O(3) quantum rotors on the hexagonal close-packed lattice

Each site of the infinite hexagonal close-packed lattice has a unit vector n with 3 components, whose squared angular momentum L² has levels l(l + 1). A site has 6 in-plane bonds and 6 interlayer bonds.
H = ½ Σ L_i² − (1/8) Σ_in-plane n_i·n_j − ¼ Σ_interlayer n_i·n_j.
Bound the ground-state energy per site, e.

Bounds are rounded outwards (lower ones down, upper ones up). Gaps come from the printed bounds.

Write the coupling as −(9/8)n·γn, where the matrix γ has 1/18 on in-plane bonds and 1/9 on interlayer bonds. Then −1 ≤ γ ≤ 1, and dropping L² gives e ≥ −9/8. Next give each bond the share |γ_ij| of its ends' kinetic energy. Its ground state is rotation invariant, and there it is |γ_ij| times the pendulum L² − (9/4) cos θ, with cos θ = n_i·n_j, which is tridiagonal on the zonal harmonics C_l, since cos θ C_l = ((l + 1)C_(l+1) + l C_(l−1))/(2l + 1). Its off-diagonal entries are negative, so putting any positive numbers in place of the C_l bounds it by the least ratio of a row's value to its C_l. Successive ratios C_l/C_(l−1) = 0.303, 0.137, 0.0765, 0.0515, 1, 1, … give at least −0.6819. The shares add up to ½ per site, so e ≥ −0.341.

Completing a square gives L_i² ≥ div F_i − F_i² for any tangent field F_i. For a matrix B = b(γ), let F_i be the part of (Bn)_i tangent to the sphere, and s = n_i·(Bn)_i. Then L_i² ≥ 2(B_ii − s) + s² − (Bn)_i², and s² − 2s ≥ −1. What is left of H is a quadratic form in unit vectors, which its extreme eigenvalue bounds, so
e ≥ tr b − 1/2 − ½ max(b² + (9/4)γ),
with the trace taken per site and the maximum over −1 ≤ γ ≤ 1. Closed walks, with steps u = 1/18 and v = 1/9, give tr γ² = 6u² + 6v² = 5/54, tr γ³ = 12u³ + 36uv² = 13/486, tr γ⁴ = 90u⁴ + 360u²v² + 90v⁴ = 55/1944, tr γ⁵ = 360u⁵ + 2520u³v² + 1440uv⁴ = 155/8748 and tr γ⁶ = 2040u⁶ + 18900u⁴v² + 19440u²v⁴ + 1860v⁶ ≈ 0.0149, while tr γ = 0.
b = 1.431 − 0.786γ has tr b = 1.431 and b² + (9/4)γ = 2.047761 + 0.000468γ + 0.617796γ² ≤ 2.6661, so e ≥ −0.403.
b = 1.511 − 0.805γ − 0.502γ² has tr b ≈ 1.46452 and b² + (9/4)γ = 2.283121 − 0.18271γ − 0.869019γ² + 0.80822γ³ + 0.252004γ⁴ ≤ 2.292, so e ≥ −0.182.
b = 1.508 − 0.755γ − 0.367γ² − 0.23γ³ has tr b ≈ 1.46787 and b² + (9/4)γ = 2.274064 − 0.02708γ − 0.536847γ² − 0.13951γ³ + 0.481989γ⁴ + 0.16882γ⁵ + 0.0529γ⁶ ≤ 2.2745, so e ≥ −0.170.
The spherical model's b = √(2.25 − (9/4)γ) has tr b ≥ 1.4761 by Gauss quadrature, so e ≥ −0.149, which is the spin-wave energy less 1/2.

From above, independent rotors with |ψ|² = exp(κ cos θ) have ⟨cos θ⟩ = m(κ) = coth κ − 1/κ and energy ¼κm − (9/8)m². At κ = 1.9, m = 0.5194 and e ≤ −0.056. If |ψ|² is the distribution of the directions of correlated Gaussian vectors, the bound is only −0.039.

The table collects the lower bounds, by the degree of b. Gaps to −0.056 are relative to the best trial state's |e|, 0.056.
method | e ≥ | gap | seconds
single bonds | −0.341 | 509% | –
degree 1 | −0.403 | 620% | 0.004
degree 2 | −0.182 | 225% | 0.008
degree 3 | −0.170 | 204% | 0.007
degree 5 | −0.154 | 175% | 0.02
degree 8 | −0.150 | 168% | 0.05
square root | −0.149 | 166% | 0.1
So −0.149 ≤ e ≤ −0.056. Second-order perturbation theory gives −(3 × 1/64 + 3 × 1/16)/6 ≈ −0.039, above a trial state. Spin waves give −9/8 + 1.476 ≈ 0.35, above a trial state.

With N components, the coupling scaled as N(N − 1), and the better lower bound's gap relative to the size of the upper bound:
N | factor | e ≥ (bonds) | e ≥ (square root) | e ≤ | state | gap
2 | 1/3 | −0.1175 | −0.0739 | −0.0222 | product | 233%
5 | 10/3 | −1.107 | −0.361 | −0.163 | product | 121%
9 | 12 | −3.91 | −1.05 | −0.67 | Gaussian | 57%
16 | 40 | −12.88 | −3.11 | −2.42 | Gaussian | 29%
32 | 496/3 | −52.84 | −11.94 | −10.53 | Gaussian | 13%